Symmetry sectors of hard-core bosons on a bow tie

The bonds ⟨ij⟩ are 1–2, 1–3, 2–3, 3–4, 3–5, 4–5. N bosons, at most one to a site, have H = Σ [V nᵢnⱼ + t(bᵢ†bⱼ + bⱼ†bᵢ)]. Enclose the lowest eigenvalue E₀, and find its symmetry, for
  (a) N = 3; t = 1; V = 3
  (b) N = 3; t = 1; V = 2
  (c) N = 3; t = 1 on 1–2, 4–5 and 3 elsewhere; V = 6 on 1–2, 4–5 and 2 elsewhere
  (d) N = 3; t = 1; V = −2

Bounds are rounded outwards (lower ones down, upper ones up), and the distance from E₀ to the levels of any other sector is rounded down.

(a) Split the 10 states by their signs under the site swap (1 2)(4 5) and the site swap (1 4)(2 5). In a sector, the amplitudes of a few configurations fix the rest, and each row below gives Hψ at one of them.

Sector (+ +), on 11100, 11010, 10110, 10101: [[9, 2, 0, 0], [1, 4, 1, 1], [0, 2, 6, 2], [0, 2, 2, 6]]. Its characteristic polynomial is x⁴ − 25x³ + 218x² − 772x + 944 = (x − 4)(x³ − 21x² + 134x − 236). At x = 2.8 − u, x³ − 21x² + 134x − 236 is −(u³ + 12.6u² + 39.92u + 3.488), which has no zero for u ≥ 0, and at x = 2.9 it has the other sign, 0.379. The factor x − 4 vanishes at 4. So the lowest root lies between 2.8 and 2.9.

Sector (+ −), on 11100, 11010: [[9, 2], [1, 4]]. Each diagonal entry, less the sizes of the rest of its row, gives the start of a Gershgorin disc: 7, 3. So no level is below 3.

Sector (− +), on 11010, 10110: [[2, 1], [2, 6]]. Its polynomial is x² − 8x + 10. The lowest root is 4 − √6 ≈ 1.5505.

Sector (− −), on 11010, 10101: [[2, −1], [−2, 6]]. Its polynomial is that of (− +).

So E₀ = 4 − √6 ≈ 1.5505, in sectors (− +) and (− −). Every level of the other sectors is at least 1.24 higher. A bound from the fully symmetric sector alone would have been false.

(b) Split the 10 states by their signs under the site swap (1 2)(4 5) and the site swap (1 4)(2 5).

Sector (+ +), on 11100, 11010, 10110, 10101: [[6, 2, 0, 0], [1, 3, 1, 1], [0, 2, 4, 2], [0, 2, 2, 4]]. Its polynomial is x⁴ − 17x³ + 96x² − 204x + 144 = (x − 6)(x − 2)(x² − 9x + 12). The lowest root is 9/2 − √33/2 ≈ 1.6277.

Sector (+ −), on 11100, 11010: [[6, 2], [1, 3]]. Gershgorin's discs start at 4, 2. So no level is below 2.

Sector (− +), on 11010, 10110: [[1, 1], [2, 4]]. Its polynomial is x² − 5x + 2. The lowest root is 5/2 − √17/2 ≈ 0.4384.

Sector (− −), on 11010, 10101: [[1, −1], [−2, 4]]. Its polynomial is that of (− +).

So E₀ = 5/2 − √17/2 ≈ 0.4384, in sectors (− +) and (− −). Every level of the other sectors is at least 1.18 higher. A bound from the fully symmetric sector alone would have been false.

(c) Split the 10 states by their signs under the site swap (1 2)(4 5) and the site swap (1 4)(2 5).

Sector (+ +), on 11100, 11010, 10110, 10101: [[10, 6, 0, 0], [3, 7, 3, 3], [0, 6, 4, 2], [0, 6, 2, 4]]. Its polynomial is x⁴ − 25x³ + 164x² − 188x − 96 = (x − 2)(x³ − 23x² + 118x + 48). At x = −0.38 − u, x³ − 23x² + 118x + 48 is −(u³ + 24.14u² + 135.9132u + 0.216…), and at x = −0.37 it is about 1.14. The factor x − 2 vanishes at 2. So the lowest root lies between −0.38 and −0.37.

Sector (+ −), on 11100, 11010: [[10, 6], [3, 7]]. Gershgorin's discs start at 4, 4. So no level is below 4.

Sector (− +), on 11010, 10110: [[5, 3], [6, 4]]. Its polynomial is x² − 9x + 2. The lowest root is 9/2 − √73/2 ≈ 0.2280.

Sector (− −), on 11010, 10101: [[5, −3], [−6, 4]]. Its polynomial is that of (− +).

So −0.38 ≤ E₀ ≤ −0.37, in sector (+ +). Every level of the other sectors is at least 0.59 higher.

(d) Split the 10 states by their signs under the site swap (1 2)(4 5) and the site swap (1 4)(2 5).

Sector (+ +), on 11100, 11010, 10110, 10101: [[−6, 2, 0, 0], [1, −1, 1, 1], [0, 2, −4, 2], [0, 2, 2, −4]]. Its polynomial is x⁴ + 15x³ + 68x² + 68x − 96 = (x + 6)(x³ + 9x² + 14x − 16). At x = −6.45 − u, x³ + 9x² + 14x − 16 is −(u³ + 10.35u² + 22.7075u + 0.213…), and at x = −6.44 it is about 0.012. The factor x + 6 vanishes at −6. So the lowest root lies between −6.45 and −6.44.

Sector (+ −), on 11100, 11010: [[−6, 2], [1, −1]]. Its polynomial is x² + 7x + 4. The lowest root is −7/2 − √33/2 ≈ −6.3723.

Sector (− +), on 11010, 10110: [[−3, 1], [2, −4]]. Gershgorin's discs start at −4, −6. So no level is below −6.

Sector (− −), on 11010, 10101: [[−3, −1], [−2, −4]]. Gershgorin's discs start at −4, −6. So no level is below −6.

So −6.45 ≤ E₀ ≤ −6.44, in sector (+ +). Every level of the other sectors is at least 0.06 higher.